The order of 2 forms of CHBr, by two-sided energy bounds

A. HCBr lies in the yz plane, with z pointing from C to Br and H on the +y side. It has C–H = 1.12 Å, C–Br = 1.87 Å and ∠HCBr = 101°. Its state is the lowest ¹A′ in Cs, from 12a′² 13a′² 14a′² 15a′² 5a″² 16a′².
B. HCBr lies in the yz plane, with z pointing from C to Br and H on the +y side. It has C–H = 1.10 Å, C–Br = 1.82 Å and ∠HCBr = 127°. Its state is the lowest ³A″ in Cs, from 12a′² 13a′² 14a′² 5a″² 15a′² 16a′¹ 6a″¹.

At each geometry Ĥ is the Coulomb Hamiltonian of 12 electrons (30 more are frozen) in 9 orbitals: the highest occupied orbitals of restricted Hartree–Fock in cc-pVTZ, and the virtual combinations that complete the STO-3G space by largest overlap. Its rounded integrals define a finite-basis problem, not the continuum one. Bound the energy differences, in mEh, from k Lanczos steps on each Hartree–Fock (HF) determinant. Bounds are rounded outwards. Widths are taken from the printed bounds; other table entries, intermediate steps and diagnostics use unrounded values.

As exceptions, Ritz differences, bounds on differences and percentages based on them come from bounds that are already rounded.

Count each spectrum from its own HF energy (−2610.794 Eh for A), so that the first Lanczos element is a₁ = 0. Later diagonal elements are a_k, and off-diagonal ones b_k. β is the second level rounded down, proved by an untimed Cholesky factorization of the whole matrix with its lowest state lifted. Percentages are the largest uncertified weights of excitations.
form | HF energy | states | second level | β | largest part of b₁² | b₁ | a₂ | b₂
A | 0 | 1316 | 74% 5a″ → 6a″ | 192 | 7.6% 13a′ 14a′ → 18a′² | 292.71 | 1533.24 | 639.75
B | −20.39639 | 1722 | 83% 15a′ → 16a′ | 202 | 11% 13a′² → 18a′² | 254.97 | 1625.90 | 554.34

The lowest Ritz value U is an upper bound, and Temple's U − σ²/(β − U) a lower one. Lehmann's, the best from the same moments, is the lowest level after adding the diagonal element that makes β an eigenvalue. Take k = 2. For A, U = 1533.24/2 − √(1533.24²/4 + 292.71²) ≈ −53.98, with the residual σ = 639.75×53.98/√(292.71² + 53.98²) = 116.02, so Temple gives −53.98 − 116.02²/245.98 ≈ −108.8. Lehmann's extra element is 192 + 639.75²/(1533.24 − 192 + 292.71²/192) = 421.0, which gives −100.9. For B, U = 1625.90/2 − √(1625.90²/4 + 254.97²) ≈ −39.05, with the residual σ = 554.34×39.05/√(254.97² + 39.05²) = 83.92, so Temple gives −39.05 − 83.92²/241.05 ≈ −68.3. Lehmann's extra element is 202 + 554.34²/(1625.90 − 202 + 254.97²/202) = 378.0, which gives −65.2.

To enclose the difference between B and A (uncertified, 0.5576), start from that of the HF energies, add a bound on the first one's correlation energy, and subtract the opposite bound on the second's. The correlation energies shown use Lehmann's bound:
k | ms | correlation, A | correlation, B | Ritz difference (no bound) | Temple | Lehmann | width/difference
1 | 6 | [−446.3, 0] | [−321.9, 0] | −20.4 | [−342.3, 426.0] | [−342.3, 426.0] | 1400
2 | 10 | [−100.9, −53.9] | [−65.2, −39.0] | −5.5 | [−34.8, 49.5] | [−31.7, 41.6] | 130
3 | 14 | [−74.6, −61.0] | [−49.9, −42.8] | −2.20 | [−12.4, 18.6] | [−9.3, 11.5] | 37
4 | 19 | [−68.6, −63.4] | [−46.3, −44.0] | −1.00 | [−4.7, 8.7] | [−3.3, 4.3] | 14
6 | 27 | [−66.2, −65.0] | [−45.06, −44.62] | −0.02 | [−1.13, 3.79] | [−0.46, 1.19] | 3.0
8 | 36 | [−65.88, −65.55] | [−44.88, −44.76] | 0.39 | [0.03, 2.00] | [0.27, 0.73] | 0.82
10 | 46 | [−65.812, −65.732] | [−44.836, −44.805] | 0.53 | [0.427, 0.884] | [0.499, 0.611] | 0.20
12 | 55 | [−65.788, −65.768] | [−44.827, −44.818] | 0.55 | [0.524, 0.620] | [0.544, 0.574] | 0.054
16 | 73 | [−65.778, −65.776] | [−44.824, −44.822] | 0.56 | [0.553, 0.563] | [0.555, 0.560] | 0.0090

Against the uncertified −65.78 and −44.82, the printed upper bounds at k = 4 are off by 2.38 and 0.82, which cancel to 1.56 in their difference. In the enclosure they add, along with Lehmann's 2.82 and 1.48, to 7.5 before its own rounding. The first row to prove that B lies above A is k = 8. Hartree–Fock has them the other way round, by 20.4.

form | largest weights (uncertified) | correlation, k = 16 | above A | kJ/mol | CCSD(T), kJ/mol
A | 93% RHF | [−65.778, −65.776] | 0 | 0 | 0
B | 96% ROHF | [−44.824, −44.822] | [0.555, 0.560] | [1.45, 1.48] | 19.6

No other symmetry of the same spin in this space falls below these bounds. The last column, uncertified, correlates the valence electrons in all of cc-pVTZ. It puts B 1240% above the middle of its interval, an effect of the small space that the bounds do not cover.